Heat-bath dynamics of the paths of a 3-state Markov chain

A doubly infinite sequence of the letters a, b, c is a stationary Markov chain, whose transition matrix is [[2,1,2], [5,0,0], [2,1,2]]/5. At rate 1 each site is redrawn given all the others. Bound the generator's gap Δ in equilibrium.

All bounds are rounded outwards (lower ones down, upper ones up). The percentage width comes from the printed bounds, as does the percentage after “at least”, which is rounded down.

Minus the generator is H = Σhᵢ, with projectors hᵢ = 1 − (conditional average over site i). In each context, with a dot for that site, the odds of a:b:c are
4:5:4 in a·a c·a
1:0:1 in a·b a·c c·b c·c
Elsewhere its value is forced.
The moves connect all fillings of 2 or more sites, so only constants are invariant.

Path coupling gives Δ ≥ κ if a one-site difference between two copies always heals faster, by κ, than it spreads. The same update rule extends to forbidden configurations, so the copies may pass through those. The difference heals at rate 1, and spreads at the total variation by which it shifts a neighbour's law. When the site beyond is a, b, c, that is:
difference | left | right | worst total
a/b | 5/13, 0, 5/13 | 9/13, 1/2, 1/2 | 14/13
a/c | 5/13, 0, 5/13 | 0, 0, 0 | 5/13
b/c | 0, 0, 0 | 9/13, 1/2, 1/2 | 9/13
So κ = 1 − 14/13 = −1/13, which fails.

On 2 free sites (in parentheses) between fixed ones, the nonzero blocks of H are
a(aa,ab,ac,ba,ca,cb,cc)a (and 1 more with this spectrum): [[36,−10,−8,−10,−8,0,0], [−8,29,−8,0,0,−13,0], [−8,−10,31,0,0,0,−13], [−8,0,0,16,−8,0,0], [−8,0,0,−10,36,−10,−8], [0,−13,0,0,−8,29,−8], [0,0,−13,0,−8,−10,31]]/26, characteristic polynomial x(x − 1)²(x − 2)²(169x² − 338x + 124), eigenvalues 0, (13 − 3√5)/13, 1 (×2), (13 + 3√5)/13, 2 (×2)
a(aa,ac,ba,ca,cc)b (and 3 more with this spectrum): [[31,−13,−10,−8,0], [−13,26,0,0,−13], [−8,0,16,−8,0], [−8,0,−10,31,−13], [0,−13,0,−13,26]]/26, characteristic polynomial x(x − 1)(x − 2)(26x² − 52x + 21), eigenvalues 0, (26 − √130)/26, 1, (26 + √130)/26, 2
b(aa,ab,ac)a: [[9,−5,−4], [−4,8,−4], [−4,−5,9]]/13, eigenvalues 0, 1 (×2)
b(aa,ac)b (and 1 more with this spectrum): [[1,−1], [−1,1]]/2, eigenvalues 0, 1

A short certificate, checked exactly, is M = 0.73{h₁,h₂} + 0.27{h₂,h₃} + {h₁,h₃} + ΣᵢΣ_P aᵢ(P) Pᵢ ≥ 0, where h = ΣP, with one projector P for each context:
context | a₁, a₂, a₃ | 1 − Σa
a·a, c·a | 0.31, 0.3, 0.1 | 0.29
a·b | −0.08, 0.75, 0.04 | 0.29
a·c | −0.18, 0.84, 0.05 | 0.29
c·b | −0.05, 0.55, 0.21 | 0.29
c·c | −0.2, 0.7, 0.21 | 0.29
The anticommutators have total weight 1 at each distance up to 2, as in H², and farther terms commute and have products ≥ 0. So the translates of M add up to at most H² − 0.29H, and Δ ≥ 0.29.

The transfer matrix on a, b, c is [[2,1,2], [5,0,0], [2,1,2]]/5. From (5x + 1)x(x − 1) = 0 its top eigenvalue is 1, with left vector (3, 1, 2) and right (1, 1, 1). So P(aa) = 1/5, P(ab) = 1/10, P(ac) = 1/5, P(ba) = 1/6, P(ca) = 2/15, P(cb) = 1/15, P(cc) = 2/15.

Upper bounds. A test function Σₓe^(ikx)uₓ gives Δ ≤ f/S, its Dirichlet form over its variance, per site. Below, [w] is 1 where the string w occurs and 0 elsewhere. For u = [a] − [b] at k = π, f sums probability × rate × |change|² over one direction of each move that contributes: (b→a) 1/6 × 4/13 × 4; (c→a)a 2/15 × 4/13 × 1; (c→a)b 1/15 × 1/2 × 1; (c→a)c 2/15 × 1/2 × 1; (c→b)a 2/15 × 5/13 × 1. S is the Fourier sum of the covariances at all distances. The best few distinct bounds from each length of string, with k the best multiple of π/2 or π/3 for each u:
u | mean | covariance at distance 0, 1, … | k | S | f | Δ ≤
[a] | 1/2 | 1/4, −1/20, 1/100 | π | 3/8 | 5/26 | 20/39
[b] | 1/6 | 5/36, −1/36, 1/180 | π | 5/24 | 4/39 | 32/65
[a] − [b] | 1/3 | 5/9, −8/45, 8/225 | π | 1 | 31/78 | 31/78
[b] − [c] | −1/6 | 17/36, 7/180, −7/900 | 0 | 29/54 | 31/78 | 279/377
[ab] | 1/10 | 9/100, −1/100, 1/100 | π | 27/200 | 37/390 | 0.703
[ba] | 1/6 | 5/36, −1/36, 1/180 | π | 5/24 | 4/39 | 32/65
[aba] | 1/10 | 9/100, −1/100, 1/100 | π | 27/200 | 37/390 | 0.703
[cba] | 1/15 | 14/225, −1/225, −1/225 | 2π/3 | 23/315 | 29/390 | 609/598
Optimizing u on 2, 3, 4, 5, 6 sites (4, 10, 24, 58, 140 parameters, 0.09 s) gives Δ ≤ 0.3913, 0.382909, 0.382831, 0.382830, 0.382830 at k = π.

Lower bounds. Let εₘ be the least nonzero level of m consecutive terms with the worst fixed boundary. Terms more than 1 apart commute, so their products are ≥ 0, and ‖h‖ ≤ 1. Squaring the block and adding its translates, as Knabe did, then gives Δ ≥ (mεₘ − 1)/(m − 1). Gosset and Mozgunov's weights j(m + 1 − j) on the terms give (28/27)(ε₆ − 3/28) at m = 6. More flexibly, a semidefinite program makes Σᵢⱼhᵢhⱼ/(m − |i − j|) − γΣhᵢ/m + Y⊗1 − 1⊗Y ≥ 0 on the block, where Y acts on the excited states of m − 1 terms, within each class of strings that they connect. Over all translates Y cancels and only distant products are missing, so H² ≥ γH and Δ ≥ γ.
m | largest matrix | εₘ ≥ | that boundary | Knabe | Gosset–Mozgunov | unknowns in Y | γ | seconds
2 | 7 | 0.4839 | a…a | none | none | 10 | 0.287 | 0.03
3 | 17 | 0.4429 | a…a | 0.164 | 0.198 | 87 | 0.3810 | 0.04
4 | 41 | 0.4222 | a…a | 0.2296 | 0.264 | 577 | 0.382819 | 0.2
5 | 99 | 0.4107 | a…a | 0.263 | 0.292 | – | not run | 0.01
6 | 239 | 0.4035 | a…a | 0.2842 | 0.307 | – | not run | 0.09

What mattered at m = 4. Each version of that inequality is limited by a worst block state (uncertified), whose products at distance 0, 1, … add up to about the best γ, in units of its energy. With Y = 0 it has 15, 35, 35, 15% of its energy on successive terms (averaged over degenerate states), whereas Y forces equal shares.
version | % of its energy in the leading contexts | products by distance | γ
Y = 0 | a·a: 46, c·a: 42, a·c: 3, c·c: 3, the rest: 6 | 1.000, −0.783, 0.023, 0.0001 | 0.239
no products beyond distance 1 | a·a: 43, c·a: 42, c·c: 6, a·c: 5, the rest: 4 | 1.000, −0.676 | 0.324
full | a·a: 46, c·a: 38, c·c: 6, a·c: 5, the rest: 5 | 1.000, −0.641, 0.024, 0.0001 | 0.382819

So 0.382819 ≤ Δ ≤ 0.382830, a width of 0.0029% of the upper bound. The level ε₆ exceeds Δ by at least 5.3%.